The Hartree–Fock weight in SnF₂, from energy moments

SnF₂ lies in the yz plane, with z pointing from Sn along the bisector of its two equal bonds. It has Sn–F = 1.96 Å and ∠FSnF = 96°. Ĥ is the Coulomb Hamiltonian of 10 electrons (30 more are frozen) in 9 orbitals: 8a₁² 3b₁² 2a₂² 6b₂² 9a₁² of Hartree–Fock (RHF) in def2-TZVP (whose core potential replaces a further 28 electrons, not counted in the labels), and the span of their 4 most occupied MP2 natural virtuals. Its rounded integrals define a finite-basis problem, not the continuum one. Energies are in mEh, with totals counted from E(RHF) = −412.405 Eh. The Fock levels are 8a₁ −603, 3b₁ −597, 2a₂ −584, 6b₂ −577, 9a₁ −420, 4b₁ 514, 7b₂ 680, 10a₁ 815 and 3a₂ 1245. Percentages are uncertified weights of vectors in excitations i → a of the RHF determinant (only the largest are listed).

ψ is the lowest of 1368 ¹A₁ states (in C₂v), with energy E₀. Bound w = |⟨Φ|ψ⟩|², for the RHF determinant Φ, from its Lanczos coefficients a_k (diagonal) and b_k, which encode its energy moments, and a sharp floor under the second level. Bounds are rounded outwards. Widths are taken from the printed bounds; other table entries, intermediate steps and diagnostics use unrounded values.

As exceptions, (V/D)², the share of the variance and the share of the slack come from the printed numbers.

The second ¹A₁ level (74% 3b₁ → 4b₁), rounded down, is β = 714. A verified Cholesky factorization of Ĥ − β plus a rank-one term proves that only ψ lies below it (this step needs the whole matrix, and is not timed below). So w is Φ's whole weight below 714. These are the heaviest excitations in ψ, each with the norm V and mean energy D of its part of ĤΦ, and the first-order weight (V/D)² (all uncertified):
excitation | coupling V | energy D | (V/D)² | weight in ψ
3b₁ 2a₂ → 4b₁ 3a₂ | 157 | 2810 | 0.0031 | 0.0042
2a₂ 6b₂ → 4b₁ 10a₁ | 135 | 2072 | 0.0042 | 0.0033
8a₁ 6b₂ → 7b₂ 10a₁ | 119 | 2352 | 0.0026 | 0.0025
3b₁ 6b₂ → 10a₁ 3a₂ | 141 | 2744 | 0.0026 | 0.0020
8a₁ 3b₁ → 4b₁ 10a₁ | 102 | 2048 | 0.0025 | 0.0019

Their V² make up 46% of the variance, b₁² = 436.56². With a₁ = 0, Cantelli's inequality gives w ≥ 714²/(714² + 436.56²) ≈ 0.727. Next, a₂ = 2607.45, so the Ritz values are 1303.725 ∓ √(1303.725² + 436.56²) = −71.15 and 2678.60. As E₀ is below the first, averaging (Ĥ − 2678.60)² in Φ gives w ≤ (436.56² + 2678.60²)/2749.75² ≈ 0.975 (Gauss). For the other side, the pivots of the Lanczos matrix minus β start from d₁ = −714, with d₂ = 2607.45 − 714 + 436.56²/714 = 2160.4. Closing the chain with a* = β + b₂²/d₂ = 714 + 804.26²/2160.4 = 1013.4 makes β an eigenvalue, with the levels −90.3, 714 and 2997.1 (Gauss–Radau) and the lowest eigenvector (1, −0.2067, 0.1507). No spectrum with these moments has less weight below β (Chebyshev–Markov–Stieltjes), so w ≥ 1/(1 + 0.2067² + 0.1507²) ≈ 0.938.

Repeating this for 8 steps (7 ms to find a_k and b_k), the lowest levels also enclose E₀ (Lehmann, Ritz). The last column uses the uncertified w = 0.96822:
k | a_k | b_k | d_k | a* | E₀ ≥ | E₀ ≤ | w ≥ | w ≤ | width/(1 − w)
1 | 0 | 437 | −714 | 447 | −267.0 | 0 | 0.727 | 1 | 8.6
2 | 2607 | 804 | 2160 | 1013 | −90.3 | −71.1 | 0.938 | 0.975 | 1.2
3 | 4168 | 1511 | 3155 | 1438 | −77.9 | −75.3 | 0.9641 | 0.9701 | 0.19
4 | 3983 | 2043 | 2545 | 2354 | −76.66 | −75.99 | 0.9670 | 0.9691 | 0.066
5 | 5017 | 2108 | 2664 | 2382 | −76.39 | −76.20 | 0.96793 | 0.96858 | 0.020
6 | 4492 | 2400 | 2109 | 3444 | −76.340 | −76.276 | 0.96810 | 0.96838 | 0.0088
7 | 5722 | 2216 | 2278 | 2871 | −76.324 | −76.304 | 0.968171 | 0.968267 | 0.0030
8 | 5636 | 2163 | 2766 | 2406 | −76.3174 | −76.3120 | 0.968203 | 0.968234 | 0.00098

At k = 3, 69% of the slack is in the lower bound, whose spectrum puts 0.0093 at 714. The true second level has 0.00037, and the heaviest excited levels have 0.0024 at 2087 (16% 8a₁ 6b₂ 9a₁ → 4b₁² 7b₂), 0.0024 at 2188 (21% 3b₁ 2a₂ → 4b₁ 3a₂) and 0.0025 at 2705 (14% 3b₁ 2a₂² → 4b₁ 7b₂²), uncertified. Lowering β to 319 or 82 would leave w ≥ 0.951 or 0.882. Knowing E₀ = −76.31 would give Eckart's w ≥ 714/790.31 ≈ 0.903, and Gordon's w ≤ 1/(1 + (76.31/436.56)²) ≈ 0.971, and then [0.9641, 0.9689] at k = 2, [0.96766, 0.96841] at k = 3 and [0.96808, 0.96829] at k = 4.